Free energy of the spin-½ XY antiferromagnet on the bilayer Lieb lattice with two types of bond at T = 4

The infinite bilayer Lieb lattice has sites A to F in each cell (x,y). With a bare letter meaning cell 0, the bonds of type 1 are the translates of A–B, A–C, A–C(−1,0), A–E, A–E(0,−1), B–D, B–D(−1,0), B–F and B–F(0,−1); those of type 2 are the translates of C–D and E–F. Each site has Pauli matrices X, Y, Z, and H is the sum of XᵢXⱼ + YᵢYⱼ over bonds of type 1 and 2 XᵢXⱼ + 2 YᵢYⱼ over bonds of type 2. Bound f = −T ln tr e^(−H/T) per site.

Bounds are rounded outwards (lower ones down, upper ones up). Gaps and their scale Δ come from the printed numbers, and Δ is rounded up.

Cover the lattice with copies of a tile of N sites. The product of their Gibbs states gives Nf ≤ −T ln tr e^(−H_tile/T) + ⟨cut bonds⟩ (Gibbs–Bogoliubov). For a lower bound, put bonds related by H's symmetries in one class, and divide each coupling in the tile by the share of its class that the tiles keep. H is then the mean of that tiling's symmetric images, and as f is concave in H, Nf is at least the scaled tile's free energy.

The tile 1 = A, 2 = B, 3 = C, 4 = D, 5 = E, 6 = F has these levels, with Sᶻ = ΣZᵢ/2.
Sᶻ = 0: −12.298, −6 (×2), −1 − √17, −4.857, −4, −3.601, 1 − √17, −0.446, 0 (×2), 0.446, −1 + √17, 3.601, 4, 4.857, 1 + √17, 6 (×2), 12.298
Sᶻ = ±1: the characteristic polynomial has the factor E⁴ − 140E² + 3328, and the levels are −10.471, −2√11, −5.509, −2√3 (×2), 0 (×5), 2√3 (×2), 5.509, 2√11, 10.471
Sᶻ = ±2: on ↑↑↑↑↑↓, ↑↑↑↑↓↑, ↑↑↑↓↑↑, ↑↑↓↑↑↑, ↑↓↑↑↑↑, ↓↑↑↑↑↑, [0, 4, 0, 0, 2, 0; 4, 0, 0, 0, 0, 2; 0, 0, 0, 4, 2, 0; 0, 0, 4, 0, 0, 2; 2, 0, 2, 0, 0, 2; 0, 2, 0, 2, 2, 0] gives −6, −4, 0 (×2), 4, 6
Sᶻ = ±3: 0
With them unrounded, the trace is e^(3.07) + 2e^(2.62) + 2e^(1.66) + 4e^(3/2) + 2e^(1.38) + … ≈ 140.89, and the cut bonds average zero, so f ≤ −3.2986. Scaling 1–3, 2–4, 1–5, 2–6 by 2 makes the trace e^(4.25) + 2e^(3.68) + 3e^(2.19) + 2e^(2.06) + e^(2.01) + … ≈ 279.13, so f ≥ −3.7545.

These are the bounds from the tiles found to keep the most squared coupling, with times that leave out that search.
N | bonds kept | f ≥ | f ≤ | time
6 | 7 of 11 | −3.7545 | −3.2986 | 0.03 s
12 | 16 of 22 | −3.6360 | −3.3383 | 3 s

Now order the sites by y, then x, then letter. Give each a shield, a few earlier sites, and let h be its bonds to earlier sites. By strong subadditivity, f is at least the mean over sites of ⟨h⟩ − T[S(site and shield) − S(shield)]. Each term alone is at least −T ln λmax(R), where R is e^(−h/T) traced over the site.
A has the earlier neighbours C(−1,0), E(0,−1), and R has eigenvalues 2.000, 2.261 (×2), 2.521. Its shield then grows by D(−1,0), F(0,−1), E(1,−1).
B has the earlier neighbours A, D(−1,0), F(0,−1), and R has eigenvalues 2.128 (×4), 2.399 (×2), 2.942 (×2). Its shield then grows by F(1,−1), E(1,−1).
C has the earlier neighbour A, and R = 2.128. Its shield then grows by B, E(1,−1), F(1,−1), E(2,−1).
D has the earlier neighbours C, B, and R has eigenvalues 2.139, 2.693 (×2), 3.247. Its shield then grows by F(1,−1), E(1,−1), F(2,−1).
E has the earlier neighbour A, and R = 2.128. Its shield then grows by B, E(−1,0), F(−1,0), E(−2,0).
F has the earlier neighbours E, B, and R has eigenvalues 2.139, 2.693 (×2), 3.247. Its shield then grows by F(−1,0), E(−1,0), F(−2,0).
So −(2/3) ln(2.521 × 2.942 × 2.128 × 3.247 × 2.128 × 3.247) gives f ≥ −3.92. The Markov entropy decomposition instead minimizes that mean over density matrices that agree wherever their images under H's symmetries overlap, with shields grown to k sites. Its gap to the best tiling's f ≤ −3.3383 is given relative to Δ = 0.707, the most that the best lower bound lets f lie below −T ln 2.
k | unknown averages | f ≥ | gap/Δ | time
1 | 18 | −3.6576 | 45% | 0.3 s
2 | 18 | −3.5510 | 30% | 0.4 s
3 | 83 | −3.4986 | 23% | 0.4 s
4 | 242 | −3.4832 | 20% | 1 s
5 | 1206 | −3.4786 | 20% | 8 s

These are some uncertified averages in the density matrices that attain those bounds.
average | k = 1 | k = 2 | k = 5
⟨XX⟩ on A, B | −0.362 | −0.333 | −0.302
⟨XX⟩ on A, C | −0.354 | −0.304 | −0.254
⟨XX⟩ on C, D | −0.453 | −0.470 | −0.462
⟨XX⟩ on C(−1,0), E(0,−1) | 0.573 | 0.578 | 0.074
⟨XX⟩ on A, D(−1,0) | 0.530 | 0.225 | 0.161

With translations as the only lattice symmetry, k = 4 gives −3.4885. For comparison, the high-temperature series −T ln 2 − (17/6)T⁻¹ + (19/12)T⁻³ is no bound. It is set beside the bounds on f here.
T | k = 4 ≥ | tiles ≤ | series
16 | −11.268 | −11.235 | −11.267
8 | −5.900 | −5.834 | −5.896
4 | −3.484 | −3.338 | −3.456
2 | −2.721 | −2.406 | −2.605
1 | −2.660 | −2.185 | −1.943